How low can the lattice energy of rigid-ion TiSiO₄ be, over all crystal structures?

Ions are modelled as classical hard spheres with central point charges: Ti⁴⁺ of radius 0.6 Å, Si⁴⁺ of radius 0.35 Å and O²⁻ of radius 1.4 Å. Two ions that don't overlap have the energy Z_i Z_j/r, with r in Å, so the unit is e²/(4πε₀ Å), about 14.4 eV. The radii only define a model, which needn't reproduce a real compound. Bound E₀, the infimum of the Ewald energy per formula unit over all periodic arrangements with the composition TiSiO₄, at any density and with any cell.

Bounds are rounded outwards (lower ones down, upper ones up), and the separate crystals' energies up. Gaps come from the printed bounds, as does the final percentage saved, which is rounded up.

Onsager spreads each charge over its ion's surface. By Newton's theorem no pair energy changes, and the total with the self-energies Z²/(2R) is a nonnegative field energy. So E₀ ≥ −(16/0.6 + 16/0.35 + 16/1.4)/2 ≈ −(26.6667 + 45.7143 + 11.4286)/2 ≥ −42.0. Shells of like sign may overlap, since that only lowers their repulsion. So the cations' shells can grow by δ if the anions' shrink by δ. The best δ solves 16/(0.6 + δ)² + 16/(0.35 + δ)² = 16/(1.4 − δ)², and δ = 0.63 gives E₀ ≥ −(16/1.23 + 16/0.98 + 16/0.77)/2 ≈ −(13.0081 + 16.3265 + 20.7792)/2 ≥ −25.06.

The contact distances are Ti–Ti 1.2, Ti–Si 0.95, Ti–O 2, Si–Si 0.7, Si–O 1.75, O–O 2.8, and the radius ratios are 0.43 and 0.25. Each structure type (or its antitype) below has its free parameters tuned within a range and is shrunk until ions touch. Only the nearest shells are listed.
type | O around Ti | O around Si | touching, to 0.5% | volume (Å³) | E, at most
zircon (c/a = 0.98) | 4 at 2.00, 4 at 2.60 | 4 at 1.75, 4 at 3.29 | Ti–O, Si–O, O–O | 71.3 | −19.279
TlAlF₄ (c/a = 1.71) | 8 at 3.13, 8 at 3.92 | 6 at 1.98, 16 at 4.43 | O–O | 106 | −15.962
The first is I4₁/amd (origin choice 1) with a = 6.640 and c/a = 0.975, Ti at (0, 0, 0), Si at (0, 0, 1/2), O at (0, 0.211, 0.338). Separate crystals, TiO₂ (rutile type, −9.5309) + SiO₂ (ideal cristobalite type, −10.1791), give −19.710, which is lower.
The zircon type lies 5.781 above the better smearing bound. No shells overlap in it, so all of that is field energy.

More generally, replace each pair energy by a smooth h_ij(r) that is no larger beyond contact. If the matrix of Fourier transforms ĥ_ij(k) is positive semidefinite, the sum of h over all pairs and self-pairs is a sum of squares over k, so E₀ ≥ −[h_TiTi(0) + h_SiSi(0) + 4h_OO(0)]/2. A semidefinite program takes h_ij as a Gaussian-smoothed pair energy plus a polynomial in r² times a Gaussian, and interval arithmetic verifies it. Its dual is the relaxed optimum, a set of neighbour shells (uncertified, and counted only above 0.02 neighbours) that no crystal need have. Gaps are relative to the best lattice energy found.
method | O touching Ti | O touching Si | h_TiTi(0), h_SiSi(0), h_OO(0) | lower bound | gap | seconds (per Gaussian width)
ionic radii | – | – | 26.667, 45.714, 2.857 | −42.0 | 113% | –
shifted radii | – | – | 13.008, 16.327, 5.195 | −25.06 | 27% | –
degree 3 | 5.5 | 6.31 | 9.625, 11.377, 5.249 | −21.00 | 6.5% | 1.7
degree 7 | 5.42 | 5.55 | 9.6752, 11.3687, 4.9744 | −20.471 | 3.9% | 3.4
degree 15 | 5.37 | 5.48 | 9.6724, 11.3723, 4.9542 | −20.431 | 3.7% | 4.9
degree 23 | 5.37 | 5.48 | 9.6731, 11.3731, 4.9532 | −20.430 | 3.7% | 11
So −20.430 ≤ E₀ ≤ −19.710.

nearest shells | relaxed optimum | zircon type
Ti around Ti | 6.25 at 3.70, 3.68 at 4.51 | 4 at 3.69, 8 at 5.70
Si around Ti | 3.54 at 3.47, 0.025 at 4.23 | 2 at 3.24, 4 at 3.69
O around Ti | 5.37 at 2.00, 18.3 at 3.89 | 4 at 2.00, 4 at 2.60
Si around Si | 6.4 at 3.24, 4.72 at 3.96 | 4 at 3.69, 8 at 5.70
O around Si | 5.48 at 1.75, 22.2 at 3.64 | 4 at 1.75, 4 at 3.29
O around O | 12.4 at 2.80, 12.5 at 4.26 | 2 at 2.80–2.81, 6 at 2.87–2.89
Without the hard cores between like charges, the bound falls to −22.44, and the optimum has O–O pairs at 2.04.

So forming TiSiO₄ from the separate crystals above can save at most 3.7% of their lattice energy.